Six quantum particles joined as a network of 11 bonds: bounds from springs

Six distinguishable particles of mass 1 move in the two-dimensional continuum at zero total momentum. They are bonded along 12, 13, 14, 16, 23, 24, 25, 26, 35, 45, 56, and H = Σpᵢ²/2mᵢ + Σ_bonds v(r), with ħ = 1. Bound the ground-state energy E for v = −1/r and v = r³.

Bounds are rounded outwards (lower ones down, upper ones up), and the constants in their formulas in the safe direction. Percentages come from the printed numbers.

If the kinetic energy is at least Σap², with each p conjugate to its bond, then E is at least the sum of the lowest levels e(a) of ap² + v. The naive split divides each particle's 1/2m equally among its bonds. Any springs kr²/2 on the bonds give a split that wastes nothing: if their ground state has ⟨r²⟩ = D on a bond, then a = kD²/2 and p = Σₗ⟨rₗ·r⟩pₗ/⟨r²⟩ (optimized Hall–Post). In the tables D, a and e are rounded down in turn, and sums count each bond of a row. For k = 1 the normal modes' z = ω² solve (z − 3)²(z − 4)(z − 6)² = 0, and are 3, 3, 4, 6, 6, so Σω = ΣD ≈ 10.36.
bonds | naive a | D | a
12, 25 | 1/8 + 1/10 = 9/40 | 0.862372 | 0.371842
13, 14, 16, 35, 45, 56 | 1/8 + 1/6 = 7/24 | 0.975107 | 0.475416
23, 24, 26 | 1/10 + 1/6 = 4/15 | 0.929231 | 0.431735

For v = −1/r, scaling gives e(a) = −1/a. The best springs obey k ∝ 1/D^(3/2), solved by iteration (0.04 s) and rounded.
bond | naive e | e at k = 1 | tuned k | D | a | e
12 (×2) | −4.445 | −2.690 | 1 | 0.9123 | 0.4161 | −2.404
13 (×6) | −3.429 | −2.104 | 0.78 | 1.0798 | 0.4547 | −2.200
23 (×3) | −3.750 | −2.317 | 0.87 | 1.0039 | 0.4383 | −2.282
Summing over bonds gives E ≥ −40.714 (naive), −24.955 (k = 1) and −24.854 (tuned k). Parabolas α + 1.71 kr²/2 that touch v lie above it, so envelope theory gives Σα + Σω ≤ −18.631 + 9.499 × √1.71, and E ≤ −6.209. A Gaussian with variances sD has ⟨H⟩ ≤ 2.3747/s − 13.613/√s, so E ≤ −19.509 at s = 0.122. Write it as exp(−ρ²/4s). Any function of this hyperradius ρ sees at most −0.94988∇² − 39.722/ρ in 10 dimensions, the operator that reproduces those terms, so E ≤ −20.507. A sum of 50 Gaussians reaches −21.959 (10 s).
Thus −24.854 ≤ E ≤ −21.959. Relative to the best upper bound, the three splits fall short by 85%, 14% and 13%, and the envelope misses by 72%. Tuning the springs closes 3% of the gap left at k = 1.

For v = r³, scaling gives e(a) ≥ 2.18746 a^(3/5). The best springs obey k ∝ √D, solved by iteration (0.04 s) and rounded.
bond | naive e | e at k = 1 | tuned k | D | a | e
12 (×2) | 0.893 | 1.208245 | 0.95 | 0.873892 | 0.362751 | 1.190433
13 (×6) | 1.044 | 1.400181 | 1 | 0.979061 | 0.479280 | 1.406998
23 (×3) | 0.989 | 1.321510 | 0.98 | 0.937724 | 0.430869 | 1.319918
Summing over bonds gives E ≥ 11.017 (naive), 14.782106 (k = 1) and 14.782608 (tuned k). Parabolas α + 2.39 kr²/2 that touch v lie below it, so envelope theory gives Σα + Σω ≥ −2.665 + 10.291 × √2.39, and E ≥ 13.244. A Gaussian with variances sD has ⟨H⟩ ≤ 2.5730/s + 38.241 s^(3/2), so E ≤ 14.845 at s = 0.289. Functions of its hyperradius see at most −1.0292∇² + 1.1272 ρ³ in 10 dimensions, so E ≤ 14.825. A sum of 50 Gaussians reaches 14.809 (3.8 s).
Thus 14.782608 ≤ E ≤ 14.809. Relative to the best upper bound, the three splits fall short by 26%, 0.18% and 0.18%, and the envelope misses by 11%. Tuning the springs closes 2% of the gap left at k = 1.